Chiral two-photon Rabi model with a Kerr term: seventh level of a sector

A doublet (σz = ±1, σ₊ = σ₋† = |↑⟩⟨↓|) couples to untruncated oscillators a and b. In units of a's quantum,
H = a†a + 1.25b†b + 0.1σz + 0.5a†²a² + 0.1(a²σ₊ + a†²σ₋) + 0.1(b†²σ₊ + b²σ₋).
Enclose the seventh-lowest eigenvalue E among the states that H connects to |0,0,↑⟩ (no quanta in a, none in b).

Bounds are rounded outwards (lower ones down, upper ones up). Gaps and percentage errors come from the printed numbers.

b²σ₋ annihilates |0,0,↑⟩, and a†²σ₋ and b†²σ₊ alternately generate |0,0,↑⟩, |2,0,↓⟩, |2,2,↑⟩, |4,2,↓⟩, |4,4,↑⟩, …. In this chain d(n) = ⟨n|H|n⟩ and β(n) = ⟨n−1|H|n⟩², counting sites from 0.
|2j,2j,↑⟩: d(2j) = 2j + 1.25(2j) + 0.1 + 0.5(2j)(2j−1) = 2j² + 3.5j + 0.1, β(2j) = 0.01(2j)(2j−1).
|2j+2,2j,↓⟩: d(2j+1) = (2j+2) + 1.25(2j) − 0.1 + 0.5(2j+2)(2j+1) = 2j² + 7.5j + 2.9, β(2j+1) = 0.01(2j+2)(2j+1).
Thus d = 0.1, 2.9, 5.6, 12.4, 15.1, 25.9, 28.6, 43.4, … and β = 0, 0.02, 0.02, 0.12, 0.12, 0.3, 0.3, 0.56, ….

For any weight q > 0, a link can lower the energy by at most qψ(n)² + (β/q)ψ(n−1)², by a completed square. So H ≥ diag R, with R(n) = d(n) − q(n) − β(n+1)/q(n+1) and q(0) = 0. For the tail, q(2j) = 1.6(2j) and q(2j+1) = 1.6(2j+2) give
R(2j) = 2j² + 3.5j + 0.1 − 1.6(2j) − 0.00625(2j+1) = 2j² + 0.2875j + 0.09375,
R(2j+1) = 2j² + 7.5j + 2.9 − 1.6(2j+2) − 0.00625(2j+1) = 2j² + 4.2875j − 0.30625.
Beyond site 9, R(n) ≥ R(10) = 51.53125 ≥ x = 28.67, so there the pivots of H − x, eliminated inwards by p(n) = d(n) − x − β(n+1)/p(n+1), are at least q(n). From q(10) = 16, rounding down:
p(9): 36.23 − 0.9/16 → 36.173
p(8): 17.43 − 0.9/36.173 → 17.405
p(7): 14.73 − 0.56/17.405 → 14.697
p(6): −0.07 − 0.56/14.697 → −0.109
p(5): −2.77 + 0.3/0.109 → −0.018
p(4): −13.57 + 0.3/0.018 → 3.096
p(3): −16.27 − 0.12/3.096 → −16.309
p(2): −23.07 + 0.12/16.309 → −23.063
p(1): −25.77 + 0.02/23.063 → −25.77
p(0): −28.57 + 0.02/25.77 → −28.57
With six negative pivots, Sylvester's law of inertia allows at most six levels below x, so E ≥ 28.67.

Cutting the chain after site 9 can only raise each level (Ritz). At x = 28.672, rounding up:
p(9): 36.228 → 36.228
p(8): 17.428 − 0.9/36.228 → 17.404
p(7): 14.728 − 0.56/17.404 → 14.696
p(6): −0.072 − 0.56/14.696 → −0.11
p(5): −2.772 + 0.3/0.11 → −0.044
p(4): −13.572 + 0.3/0.044 → −6.753
p(3): −16.272 + 0.12/6.753 → −16.254
p(2): −23.072 + 0.12/16.254 → −23.064
p(1): −25.772 + 0.02/23.064 → −25.771
p(0): −28.572 + 0.02/25.771 → −28.571
Seven are negative, so E < 28.672.

Likewise, with more digits and enough sites to converge, for levels 1 to 8:
level | uncoupled | lower | upper
1 | 0.1 | 0.0928 | 0.0929
2 | 2.9 | 2.8997 | 2.8998
3 | 5.6 | 5.5897 | 5.5898
4 | 12.4 | 12.3733 | 12.3734
5 | 15.1 | 15.1165 | 15.1166
6 | 25.9 | 25.8188 | 25.8189
7 | 28.6 | 28.6710 | 28.6711
8 | 43.4 | 43.2396 | 43.2397
Levels 2 and 3 stay at least 2.68 apart.

Levels 6 to 8 have the mean spacing D ≈ 8.71. Each row is a separate certificate, whose pivots keep more digits than the worked ones.
last site kept | lower (pivots) | upper (chain cut there) | gap/D | time
6 | 28.665 | 28.708 | 0.0049 | 4 ms
7 | 28.67100 | 28.67112 | 1.4e-5 | 4 ms
8 | 28.67103036 | 28.67103063 | 3.1e-8 | 4 ms
9 | 28.6710305130 | 28.6710305133 | 3.4e-11 | 4 ms

The uncertified eigenvector's largest weights are 95.9% on |6,6,↑⟩ and 3.8% on |6,4,↓⟩, with ⟨a†a⟩ ≈ 6.00, ⟨b†b⟩ ≈ 5.92 and ⟨σz⟩ ≈ 0.919. Second-order perturbation theory about site 6 gives 28.6 + 0.3/2.7 − 0.56/14.8 ≈ 28.6733, which is too high by 0.026% of D.